A ground-state bootstrap for a spin-½ chain with ZZZ, XX and ZZ terms

Each site n ∈ ℤ has a spin ½, with Pauli matrices Xₙ, Yₙ, Zₙ, and

H = Σₙ [−ZₙZₙ₊₁Zₙ₊₂ − 0.25 XₙXₙ₊₁ + 0.25 ZₙZₙ₊₁].

Without a trial state, bound ⟨ZₙZₙ₊₂⟩ and the energy per site, e, in every translation-invariant ground state.

Bounds are rounded outwards (lower ones down, upper ones up). Widths and percentages come from the printed bounds.

A ground state is stationary and no local operator A can lower its energy, so ⟨[H, A]⟩ = 0 and ⟨A†[H, A]⟩ ≥ 0. Here

[H, Xₙ] = 2i(0.25Zₙ₋₁Yₙ + 0.25YₙZₙ₊₁ − Zₙ₋₂Zₙ₋₁Yₙ − Zₙ₋₁YₙZₙ₊₁ − YₙZₙ₊₁Zₙ₊₂),
[H, Yₙ] = 2i(−0.25Xₙ₋₁Zₙ − 0.25Zₙ₋₁Xₙ − 0.25XₙZₙ₊₁ − 0.25ZₙXₙ₊₁ + Zₙ₋₂Zₙ₋₁Xₙ + Zₙ₋₁XₙZₙ₊₁ + XₙZₙ₊₁Zₙ₊₂),
[H, Zₙ] = 2i(0.25Xₙ₋₁Yₙ + 0.25YₙXₙ₊₁).

A semidefinite program over locally translation-invariant density matrices on four spins gives only ⟨ZₙZₙ₊₂⟩ ≥ −1. Each line adds one equation, or the real part of one inequality, rescaled and with its strings translated to the origin. It was picked for its gain and brevity, from up to 12 violated ones tried at that step. Its value at the previous optimum and the program's new bound follow. Any last steps that gained almost nothing are left out.
- A = X₁X₂ + iY₁X₂: ⟨Z₁ + X₁X₂ − 6Z₁Z₂ + 9Z₁Z₂Z₃ − 4Z₁Z₂Z₃Z₄⟩ ≥ 0 (was −4.00), and now ⟨ZₙZₙ₊₂⟩ ≥ −0.835.
- A = 3Z₁ − iY₁X₂: ⟨10X₁X₂ − Z₁Z₂ − 3X₁X₃ + 4Z₁Z₂Z₃⟩ ≥ 3 (was −0.99), and now ⟨ZₙZₙ₊₂⟩ ≥ −0.834.
- A = Y₁X₂ + iY₁Y₂ − 2iZ₁Z₂: ⟨2Z₁ + 6X₁X₂ − 6Z₁Z₂ + 4X₁X₃ − X₁Z₂X₃ − Z₁Y₂Y₃ + 9Z₁Z₂Z₃ − 4X₁X₂Z₃Z₄ + 4Z₁Z₂Y₃Y₄ − 4Z₁Z₂Z₃Z₄⟩ ≥ 0 (was −2.23), and now ⟨ZₙZₙ₊₂⟩ ≥ −0.824.
- A = 2X₁ − 2iY₁ + X₁Z₂: ⟨6Z₁ + 5X₁X₂ − 2Y₁Y₂ + 31Z₁Z₂ + 22Z₁Z₃ + 52Z₁Z₂Z₃ + 8Z₁Z₂Z₄ + 8Z₁Z₂Z₃Z₄⟩ ≥ 2 (was −3.26), and now ⟨ZₙZₙ₊₂⟩ ≥ −0.771.

Starting afresh from ⟨ZₙZₙ₊₂⟩ ≤ 1:
- A = X₁ − X₁Z₂: ⟨Z₁ + X₁X₂ − 6Z₁Z₂ − 4Z₁Z₃ + 13Z₁Z₂Z₃ − 4Z₁Z₂Z₃Z₄⟩ ≥ 0 (was −8.00), and still ⟨ZₙZₙ₊₂⟩ ≤ 1.
- A = Y₁X₂: ⟨Z₁ + X₁Z₂X₃ − Y₁Y₂Z₃ + Z₁X₂X₃ + 4Y₁Y₂Z₃Z₄ − 4Z₁Z₂X₃X₄⟩ = 0 (was 1.00), and now ⟨ZₙZₙ₊₂⟩ ≤ 0.977.
- A = X₁X₂ + Y₁Y₂ − 2Z₁Z₂: ⟨5X₁X₂ − 2Z₁Z₂ + 4X₁X₃ + 2Z₁Z₃ + 8Z₁Z₂Z₃ − 4Z₁Z₂Z₄ − 4Z₁Z₃Z₄⟩ ≥ 0 (was −0.88), and now ⟨ZₙZₙ₊₂⟩ ≤ 0.973.

Starting afresh from e ≤ 1.263:
- A = X₂ − Z₁X₂ − iZ₁Y₂: ⟨11Z₁ + 2X₁X₂ − 15Z₁Z₂ − 9Z₁Z₃ − X₁X₂Z₃ + 19Z₁Z₂Z₃ + 4Z₁Z₃Z₄ − 4Z₁Z₂Z₃Z₄⟩ ≥ 1 (was −61.57), and now e ≤ 0.532.
- A = Z₁X₂ − iZ₁Y₂: ⟨2Z₁ − 2X₁X₂ − 6Z₁Z₂ − 4Z₁Z₃ − X₁X₂Z₃ − 12Z₁Z₂Z₃⟩ ≤ 0 (was 10.76), and now e ≤ 0.211.
- A = Y₁ + iZ₁X₂: ⟨2X₁X₂ − Y₁Y₂ − 2Z₁Z₂ − X₁X₃ + 4Y₁Y₂Z₃ + 4Z₁Y₂Y₃ + 12Z₁Z₂Z₃⟩ ≥ 1 (was −3.27), and now e ≤ 0.149.

The state may be averaged over complex conjugation and over the Pauli strings that commute with H, which settles many equations. With the remaining ones that fit the window (for single strings A within it), and the inequalities of all A on k adjacent spins, the bounds are as follows. Widths are those of e, relative to the estimate |e| ≈ 1.09796 from the trial state below.

spins | k | equations | ⟨ZₙZₙ₊₂⟩ | e | width / |e| | time
3 | 1 | 0 | −0.817 to 1 | −1.289 to 0.022 | 119% | 0.04 s
4 | 2 | 2 | −0.630 to 0.967 | −1.109 to −0.084 | 93% | 0.06 s
5 | 3 | 12 | −0.382 to 0.946 | −1.109 to −0.328 | 71% | 0.4 s
6 | 3 | 56 | −0.340 to 0.944 | −1.109 to −0.338 | 70% | 6 s

A matrix-product state of bond dimension 16 has ⟨ZₙZₙ₊₂⟩ = −0.3229 and proves e ≤ −1.09796. On six spins:

conditions | ⟨ZₙZₙ₊₂⟩
equations only | −0.902 to 0.981
equations, k = 1 | −0.772 to 0.949
equations, k = 2 | −0.591 to 0.946
equations, k = 3 | −0.340 to 0.944
e ≤ −1.09796 only | −0.332 to −0.259
equations, k = 3, e ≤ −1.09796 | −0.324 to −0.274

The interval from commutators, of width 1.284, is 18 times wider than the one from the trial energy, of width 0.073. On six spins positivity alone gives e ≥ −1.109, and commutators add nothing to these digits. Without a trial state, the best bounds are −0.340 ≤ ⟨ZₙZₙ₊₂⟩ ≤ 0.944 and −1.109 ≤ e ≤ −0.338. They come from the first table's row for six spins. The programs' certificates are not printed.